Two protons and two neutrons in the 0p3/2 shell with J = 0 and J = 1 pairing: bounds on the lowest T = 0 level

Two protons and two neutrons occupy one j = 3/2 orbit, a finite basis of 8 states, as in the simplest model of ⁸Be on a ⁴He core. In MeV,
H = −n₀ − 0.25 n₁,
where n_J counts the pairs of angular momentum J = 0, …, 3 (isospin 1 for even J, 0 for odd). Bound E, the lowest of the four levels with isospin T = 0 and any total spin I.

After allowing for any numerical error, bounds are rounded outwards (lower ones down, upper ones up). The percentage comes from the printed numbers.

⟨H⟩ depends only on the mean n_J ≥ 0, so minimizing it under any conditions that every state obeys bounds E from below. There are 4·3/2 = 6 pairs, so E ≥ 6·(−1) = −6. Written as a sum over pairs, T² fixes Y = n₀ + n₂ at T(T + 1)/2 + 3·4·2/8 = 3. These sum rules give −3.750, at n₀ = 3 and n₁ = 3.

The square of the rank-k multipole operator (k = 1, …, 3) can't be negative. Recoupled into pairs, it is G_k = 4 + 2 Σ R_k(J) n_J ≥ 0, with R_k(J) = −4(−1)^J{3/2 3/2 J; 3/2 3/2 k} (a 6j symbol). The isovector one (k ≥ 1) is G′_k = 12 + 2 (Σ_(J even) − 3 Σ_(J odd)) R_k(J) n_J ≥ 0. The SO(5) quasi-spin Casimir gives n₀ = [(4 − v)(10 − v)/4 + t(t + 1)]/4 at seniority v and reduced isospin t. State counting allows (v, t) = (0, 0), (2, 1) and (4, 0), with n₀ = 5/2, 3/2 and 0, so n₀ ≤ 5/2.

Of these 7 inequalities the minimum violates three. Each step imposes the violated one that raises the bound most.
1. G₁ = 4 − (30 n₀ + 22 n₁ + 6 n₂ − 18 n₃)/15 is −6.4 there. Imposing G₁ ≥ 0 gives E ≥ −3.150, at n₀ = 3, n₁ = 3/5 and n₃ = 12/5. In its place, n₀ ≤ 5/2 would give −3.250 and G′₃ (which was −4.8) would give −3.400.
2. G₃ = 4 − (70 n₀ − 42 n₁ + 14 n₂ − 2 n₃)/35 is −8/7 there. Imposing G₃ ≥ 0 gives E ≥ −2.7250, at n₀ = 5/2, n₁ = 9/10, n₂ = 1/2 and n₃ = 21/10. In its place, n₀ ≤ 5/2 would give −2.7250.
Now all 7 hold. The linear program's multipliers give a certificate, in which no term after the first is negative in this sector. Using Σ n_J = 6,
H = −109/40 + (81/320) G₁ + (119/320) G₃ + (23/40) (Y − 3) ≥ −109/40.
Leaving out one group at a time, the linear program falls to −2.959 without the odd-rank G_k, and can spare seniority, the G′_k or the even-rank G_k.

Trial states in this sector bound E from above. The best T = 0 vector in 8 determinants (6 ms), with n_J ≈ 2.50, 0.90, 0.50, 2.10, gives E ≤ −2.7249. (The state of seniority 0 does as well, to three decimals.) Before rounding, the best vector is within 10⁻⁶ MeV of the linear program (<1 ms), so −2.7250 ≤ E ≤ −2.7249 MeV. The sum rules alone fell short by 51% of the 1.9999 MeV of binding below −0.7250, the mean energy of all T = 0 states.

At fixed I, Σ J(J + 1) n_J is fixed too, and each spin gets its own lower bound and upper bound.
I | levels | linear program | E ≤
0 | 1 | −2.73 | −2.72
2 | 2 | −1.73 | −1.72
4 | 1 | −0.10 | −0.09
The lowest T = 0 level lies at or below −2.72. Run on all 3 possible spins, the linear program proves that it has I = 0, the least bound among the rest being −1.73 at I = 2.